When does the well r²/(1 + r)⁸ first bind in the s wave? Pointwise and averaged bounds

Take H = −∇² − g v(r) (ħ = 1, mass ½) in the continuum in three dimensions, with v(r) = r²/(1 + r)⁸. Bound states with ℓ = 0 appear at g = g₁, g₂, …. Write the radial function at zero energy as f/r, and bound g₁ by iterating from f₀ = 1. Compare the start 1 − 1/(1 + r), and the case of v multiplied by 1/(1 + r)².

Bounds are rounded outwards (lower ones down, upper ones up), and Temple's parameter ρ is rounded down. Errors and gaps come from the printed numbers.

Let h = Gf be the bounded solution of −h″ = v f with h(0) = 0. G has a positive kernel and eigenvalues 1/gⱼ, so g₁ lies between the extremes of f/Gf for any positive f (Collatz–Wielandt). Put fₙ₊₁ = Gfₙ and y = 1 + r.

v f₀ = 1/y⁶ − 2/y⁷ + 1/y⁸
f₁ = 1/140 − 1/(20y⁴) + 1/(15y⁵) − 1/(42y⁶)
f₀/f₁ has its minimum 1/(1/140) = 140 at r = ∞, and diverges at r = 0.
v f₁ = 1/(140y⁶) − 1/(70y⁷) + 1/(140y⁸) − 1/(20y¹⁰) + 1/(6y¹¹) − 29/(140y¹²) + 4/(35y¹³) − 1/(42y¹⁴)
f₂ = 233/6054048 − 1/(2800y⁴) + 1/(2100y⁵) − 1/(5880y⁶) + 1/(1440y⁸) − 1/(540y⁹) + 29/(15400y¹⁰) − 1/(1155y¹¹) + 1/(6552y¹²)
f₁/f₂ has its minimum (1/140)/(233/6054048) = 216216/1165 ≈ 185.59 at r = ∞, and has its maximum, from the slopes, (1/105)/(127/3153150) = 30030/127 ≈ 236.46 at r = 0. Then f₃ and f₄ are found in the same way, but not written out.

G is symmetric, so aᵢ₊ⱼ = ∫₀^∞ v fᵢ fⱼ dr depends only on i + j, and each aₖ/aₖ₊₁ is a Rayleigh quotient above g₁.
a₀ = 1/5 − 1/3 + 1/7 = 1/105 ≈ 0.009523810
a₁ = 1/700 − 1/420 + 1/980 − 1/180 + 1/60 − 29/1540 + 1/105 − 1/546 = 127/3153150 ≈ 0.00004027718, a₀/a₁ = 30030/127 ≈ 236.4567
a₂ ≈ 1.9670506×10⁻⁷, a₁/a₂ = 103372920/504851 ≈ 204.7593
a₃ ≈ 9.7793756×10⁻¹⁰, a₂/a₃ ≈ 201.1428
a₄ ≈ 4.8760425×10⁻¹², a₃/a₄ ≈ 200.5597

Temple's inequality needs a number ρ ≤ g₂. Here Tr G = ∫ r v dr = 1/140 ≈ 0.0071429, so g₁ ≤ a₁/a₂ ≤ 204.8 gives g₂ ≥ 1/(1/140 − 1/204.8) ≥ 442. With ρ = 442, g₁ ≥ (ρaₖ₊₁ − aₖ)/(ρaₖ₊₂ − aₖ₊₁) if the numerator is positive, and k = 0 gives about 0.00827871/0.0000466665. The row for fₙ gives the extremes of fₙ₋₁/fₙ, and then Temple's lower and Rayleigh's upper bound from the unrounded moments up to a₂ₙ, each pair with its relative gap.

iterate | least ratio | greatest | gap/g₁ | Temple | Rayleigh | gap/g₁
f₁ | 140 | none | open | 177 | 204.8 | 14%
f₂ | 185 | 237 | 26% | 200.07 | 200.56 | 0.24%
f₃ | 197.2 | 204.8 | 3.8% | 200.422 | 200.4384 | 0.0082%
f₄ | 199.80 | 201.15 | 0.67% | 200.43381 | 200.43435 | 0.00027%

A validated node count gives 200.434198 < g₁ < 200.434199, and g₂ ≈ 1086. Measured from the middle of that interval, the last step divided the least ratio's error by 5.1 and Rayleigh's by 28. Knowing g₂ ≥ 1085 would raise Temple's bound at f₂ to 200.4274, and cut its error from 0.18% to 0.0034%.

Starting instead from f₀ = 1 − 1/(1 + r):
v f₀ = 1/y⁶ − 3/y⁷ + 3/y⁸ − 1/y⁹
f₁ = 1/280 − 1/(20y⁴) + 1/(10y⁵) − 1/(14y⁶) + 1/(56y⁷)
f₀/f₁ has an interior minimum just above 192.6 at r ≈ 1.00, and has its maximum, from the slopes, 1/(1/280) = 280 at r = 0.
v f₁ = 1/(280y⁶) − 1/(140y⁷) + 1/(280y⁸) − 1/(20y¹⁰) + 1/(5y¹¹) − 9/(28y¹²) + 73/(280y¹³) − 3/(28y¹⁴) + 1/(56y¹⁵)
f₂ = 127/7207200 − 1/(5600y⁴) + 1/(4200y⁵) − 1/(11760y⁶) + 1/(1440y⁸) − 1/(450y⁹) + 9/(3080y¹⁰) − 73/(36960y¹¹) + 1/(1456y¹²) − 1/(10192y¹³)
f₁/f₂ has an interior minimum just above 199.76 at r ≈ 1.00, and has its maximum, from the slopes, (1/280)/(127/7207200) = 25740/127 ≈ 202.68 at r = 0.
a₀ = 1/5 − 2/3 + 6/7 − 1/2 + 1/9 = 1/630 ≈ 0.001587302
a₁ = 797/100900800 ≈ 7.898847×10⁻⁶, a₀/a₁ = 160160/797 ≈ 200.9536
a₂ ≈ 3.9401594×10⁻⁸, a₁/a₂ = 36040340/179779 ≈ 200.4702
So a₁/a₂ gives g₁ ≤ 200.471, an error of 0.018% instead of 2.2%, and f₁/f₂ lies between 199.76 and 202.7, a gap of 1.5% instead of 26%.

For v multiplied by 1/(1 + r)², from f₀ = 1:
v f₀ = 1/y⁸ − 2/y⁹ + 1/y¹⁰
f₁ = 1/504 − 1/(42y⁶) + 1/(28y⁷) − 1/(72y⁸)
f₀/f₁ has its minimum 1/(1/504) = 504 at r = ∞, and diverges at r = 0.
v f₁ = 1/(504y⁸) − 1/(252y⁹) + 1/(504y¹⁰) − 1/(42y¹⁴) + 1/(12y¹⁵) − 55/(504y¹⁶) + 4/(63y¹⁷) − 1/(72y¹⁸)
f₂ = 1697/561375360 − 1/(21168y⁶) + 1/(14112y⁷) − 1/(36288y⁸) + 1/(6552y¹²) − 1/(2184y¹³) + 11/(21168y¹⁴) − 1/(3780y¹⁵) + 1/(19584y¹⁶)
f₁/f₂ has its minimum (1/504)/(1697/561375360) = 1113840/1697 ≈ 656.36 at r = ∞, and has its maximum, from the slopes, (1/252)/(137/28068768) = 111384/137 ≈ 813.02 at r = 0.
a₀ = 1/7 − 1/4 + 1/9 = 1/252 ≈ 0.003968254
a₁ = 1/3528 − 1/2016 + 1/4536 − 1/546 + 1/168 − 11/1512 + 1/252 − 1/1224 = 137/28068768 ≈ 4.880870×10⁻⁶, a₀/a₁ = 111384/137 ≈ 813.0219
a₂ ≈ 6.8417615×10⁻⁹, a₁/a₂ ≈ 713.3937
a₃ ≈ 9.7357984×10⁻¹², a₂/a₃ ≈ 702.7427
a₄ ≈ 1.3885535×10⁻¹⁴, a₃/a₄ ≈ 701.1468
Tr G = 1/504 ≈ 0.0019841 and g₁ ≤ a₁/a₂ ≤ 713.4 allow ρ = 1717. Temple's quotient at f₂ is about (9.87460×10⁻⁹)/(1.41057×10⁻¹¹), so the moments give 700.04 ≤ g₁ ≤ 701.15, while f₁/f₂ lies between 656 and 814. These gaps are 0.16% and 23% of the node count's g₁ ≈ 700.8.